One electron in He₂H⁴⁺, with neighbouring nuclei 0.8 bohr apart

Nuclei of charges 1, 2 and 2 are fixed in that order on a line, 0.8 bohr apart. In atomic units and in the continuum, an electron has h = −∇²/2 − Σ Zₖ/rₖ. Bound its lowest level E.

Final and intermediate bounds are rounded outwards (lower ones down, upper ones up), with their coefficients and those of P rounded in the safe direction. Gaps come from the printed bounds.

1. The united atom. With kinetic shares 1/5, 2/5, 2/5, h is an average of atoms of charge 5, so E ≥ −5²/2 = −12.5.

2. One function on each nucleus. With K = (κ² − ∇²)/2, each 1/rₖ is K/κ on e^(−κrₖ) and at most K/(2κ) on its K-orthogonal complement (Coulomb Sturmians). In K's inner product their normalized overlap is S = (1 + κd)e^(−κd) at distance d. So h's nth level is at least −κ²/2 if Σ Zₖ + λₙ ≤ 2κ, where λₙ is the nth largest eigenvalue of SₖₗZₗ.
At κ = 3.73, S is at most 0.2016 (d = 0.8) and 0.0179 (d = 1.6), and λ₁ is at most the largest row sum with the weights 0.3, 1, 0.93:
nucleus 1: 1 + (2·0.2016 + 1.86·0.0179)/0.3 ≤ 2.455
nucleus 2: 2 + 2.16·0.2016 ≤ 2.436
nucleus 3: 2 + (2·0.2016 + 0.3·0.0179)/0.93 ≤ 2.440
As 5 + 2.455 ≤ 2·3.73, E ≥ −3.73²/2 ≥ −6.957.

3. Sharing between pairs of nuclei. Take a charge 1/2 from each end of 1–2, a charge 1/2 from each end of 1–3 and a charge 3/2 from each end of 2–3, and share the kinetic energy in proportion to charge. That makes h an average of diatomics h′ with charges 5/2 and 5/2. Let R be a diatomic's length, and r₁ and r₂ the distances to its ends. Put ξ = (r₁ + r₂)/R, η = (r₂ − r₁)/R, x = η² and ψ = (ξ + c)^σ·e^(−pξ)P(x), with σ = 5R/(2p) − 1. Then h′ψ/ψ + 2p²/R² = (GP/P − f)/(2r₁r₂), where y = 1/(ξ + c),
f = σ[2pc + σ + 1 − 2(p(c² − 1) + cσ)y + (σ − 1)(c² − 1)y²] and GP = (1 − x)(p²P − 2P′ − 4xP″) + 4xP′.
By Barta's inequality, P > 0 and GP ≥ P·max f prove that h′ is at least −2p²/R². P comes from the power series, and a polynomial is nonnegative on [0, 1] if its coefficients' running sums are.
R = 0.8, p = 1.49: σ = 4/2.98 − 1 ≈ 0.34228, and c = 0.9 gives f ≤ 1.378 − 0.017y + 0.043y² ≤ 1.381 for 0 < y ≤ 1/1.9. P = 1 + 0.41x + 0.05x² has GP − 1.381P = 0.0191 − 0.016069x + 0.131714x² − 0.111005x³, with running sums 0.0191, 0.003031, 0.134745, 0.02374. So h′ ≥ −2·1.49²/0.8² ≥ −6.938.
R = 1.6, p = 2.53: σ = 8/5.06 − 1 ≈ 0.58103, and c = 0.896 gives f ≤ 3.553 − 0.025y + 0.049y² ≤ 3.554 for 0 < y ≤ 1/1.896. P = 1 + 1.42x + 0.51x² + 0.08x³ has GP − 3.554P = 0.0069 + 0.041698x + 0.162641x² + 0.323293x³ − 0.512072x⁴, with running sums 0.0069, 0.048598, 0.211239, 0.534532, 0.02246. So h′ ≥ −2·2.53²/1.6² ≥ −5.001.
R = 0.8, p = 1.49: σ = 4/2.98 − 1 ≈ 0.34228, and c = 0.9 gives f ≤ 1.378 − 0.017y + 0.043y² ≤ 1.381 for 0 < y ≤ 1/1.9. P = 1 + 0.41x + 0.05x² has GP − 1.381P = 0.0191 − 0.016069x + 0.131714x² − 0.111005x³, with running sums 0.0191, 0.003031, 0.134745, 0.02374. So h′ ≥ −2·1.49²/0.8² ≥ −6.938.
Hence E ≥ −0.2·6.938 − 0.2·5.001 − 0.6·6.938 ≥ −6.551.

4. A trial state. Put (1 + s)e^(−s) at the centre of charge, with s = 3.4r. Its kinetic energy is (3/14)·3.4², and its potential is 3.4·v(s), with v = 1/s − (1/s + 19/14 + 5s/7 + s²/7)e^(−2s).
Charge 2 at distance 0.16: s = 0.544 and v ≥ 0.61659.
Charge 2 at distance 0.64: s = 2.176 and v ≥ 0.40742.
Charge 1 at distance 0.96: s = 3.264 and v ≥ 0.29830.
So E ≤ (3/14)·3.4² − 3.4·(2·0.61659 + 2·0.40742 + 0.29830) ≤ −5.500.

Result: −6.551 ≤ E ≤ −5.500. Relative to the trial state's total binding, 5.500, the gaps are 127% (united atom), 26.5% (Sturmians) and 19.1% (pairs of nuclei). A Gaussian basis gives −5.792 (uncertified), 0.759 above the lower bound and 0.292 below the upper. The nuclei repel by 6/0.8 + 2/1.6 = 8.75, so the total is at least 2.199, above the −2 of separated nuclei.

Second case. Nuclei of charges 1, 2 and 2 are fixed in that order on a line, 2 bohr apart.

1. The united atom. As in the last case.

2. One function on each nucleus.
At κ = 3.52, S is at most 0.0071 (d = 2) and 0.0001 (d = 4), and λ₁ is at most the largest row sum with the weights 0.014, 1, 1:
nucleus 1: 1 + (2·0.0071 + 2·0.0001)/0.014 ≤ 2.029
nucleus 2: 2 + 2.014·0.0071 ≤ 2.015
nucleus 3: 2 + 2·0.0071 + 0.014·0.0001 ≤ 2.015
As 5 + 2.029 ≤ 2·3.52, E ≥ −3.52²/2 ≥ −6.196.

3. A ball around each nucleus. For any vector field F, −∇² ≥ div F − F². Take F outward, of size Z(1 − x²) with x = r/a, in disjoint balls of radius a, and zero outside. In a ball that leaves the potential −W, with W ≤ Z²(1 − x²)²/2 + 2Zx/a + Σ Zₖ/(dₖ − ax), summed over the other nuclei at distances dₖ. That sum is convex, so it lies below its chord. The resulting quartic is convex for x ≥ 0.6, and below that x² − x⁴/2 ≥ 0.82x². Outside the balls the attraction is harmonic, so it peaks on a surface, where it's below W. Hence E ≥ −max W.
Nucleus 1, a = 1: the chord runs from 2/2 + 2/4 = 1.5 to 2 + 2/3 ≤ 2.667, so
W ≤ 2 + 3.167x − x² + x⁴/2 ≤ max(2 + 0.6·3.167 − 0.36·0.82, 4.667) = 4.667.
Nucleus 2, a = 1: the chord runs from 3/2 = 1.5 to 3 = 3, so
W ≤ 3.5 + 5.5x − 4x² + 2x⁴ ≤ max(3.5 + 0.6·5.5 − 0.36·3.28, 7) = 7.
Nucleus 3, a = 1: the chord runs from 2/2 + 1/4 = 1.25 to 2 + 1/3 ≤ 2.334, so
W ≤ 3.25 + 5.084x − 4x² + 2x⁴ ≤ max(3.25 + 0.6·5.084 − 0.36·3.28, 6.334) = 6.334.
So E ≥ −7.

4. A trial state. Put e^(−s) at nucleus 2, with s = 2r. Its kinetic energy is (1/2)·2², and its potential is 2·v(s), with v = 1/s − (1/s + 1)e^(−2s).
Charge 2 at the centre: v = 1.
Charge 3 at distance 2: s = 4 and v ≥ 0.24958.
So E ≤ (1/2)·2² − 2·(2 + 3·0.24958) ≤ −3.497.

Result: −6.196 ≤ E ≤ −3.497. Relative to the trial state's total binding, 3.497, the gaps are 257% (united atom), 77.2% (Sturmians) and 100% (balls). The nuclei repel by 6/2 + 2/4 = 3.5, so the total is at least −2.696, which doesn't exclude binding below −2.

Third case. Nuclei of charges 1, 2 and 2 are fixed in that order on a line, 3 bohr apart.

1. The united atom. As in the last case.

2. A ball around each nucleus.
Nucleus 1, a = 1.5: the chord runs from 2/3 + 2/6 = 1 to 2/1.5 + 2/4.5 ≤ 1.778, so
W ≤ 1.5 + 2.112x − x² + x⁴/2 ≤ max(1.5 + 0.6·2.112 − 0.36·0.82, 3.112) = 3.112.
Nucleus 2, a = 1.5: the chord runs from 3/3 = 1 to 3/1.5 = 2, so
W ≤ 3 + 3.667x − 4x² + 2x⁴ ≤ max(3 + 3.667²/(4·3.28), 4.667) = 4.667.
Nucleus 3, a = 1.5: the chord runs from 2/3 + 1/6 ≤ 0.8334 to 2/1.5 + 1/4.5 ≤ 1.556, so
W ≤ 2.8334 + 3.390x − 4x² + 2x⁴ ≤ max(2.8334 + 3.390²/(4·3.28), 4.2234) ≤ 4.224.
So E ≥ −4.667.

3. A trial state. Put e^(−s) at nucleus 2, with s = 2r. Its kinetic energy is (1/2)·2², and its potential is 2·v(s), with v = 1/s − (1/s + 1)e^(−2s).
Charge 2 at the centre: v = 1.
Charge 3 at distance 3: s = 6 and v ≥ 0.16665.
So E ≤ (1/2)·2² − 2·(2 + 3·0.16665) ≤ −2.999.

Result: −4.667 ≤ E ≤ −2.999. Relative to the trial state's total binding, 2.999, the gaps are 317% (united atom) and 55.6% (balls). The nuclei repel by 6/3 + 2/6 ≥ 2.333, so the total is at least −2.334, which doesn't exclude binding below −2.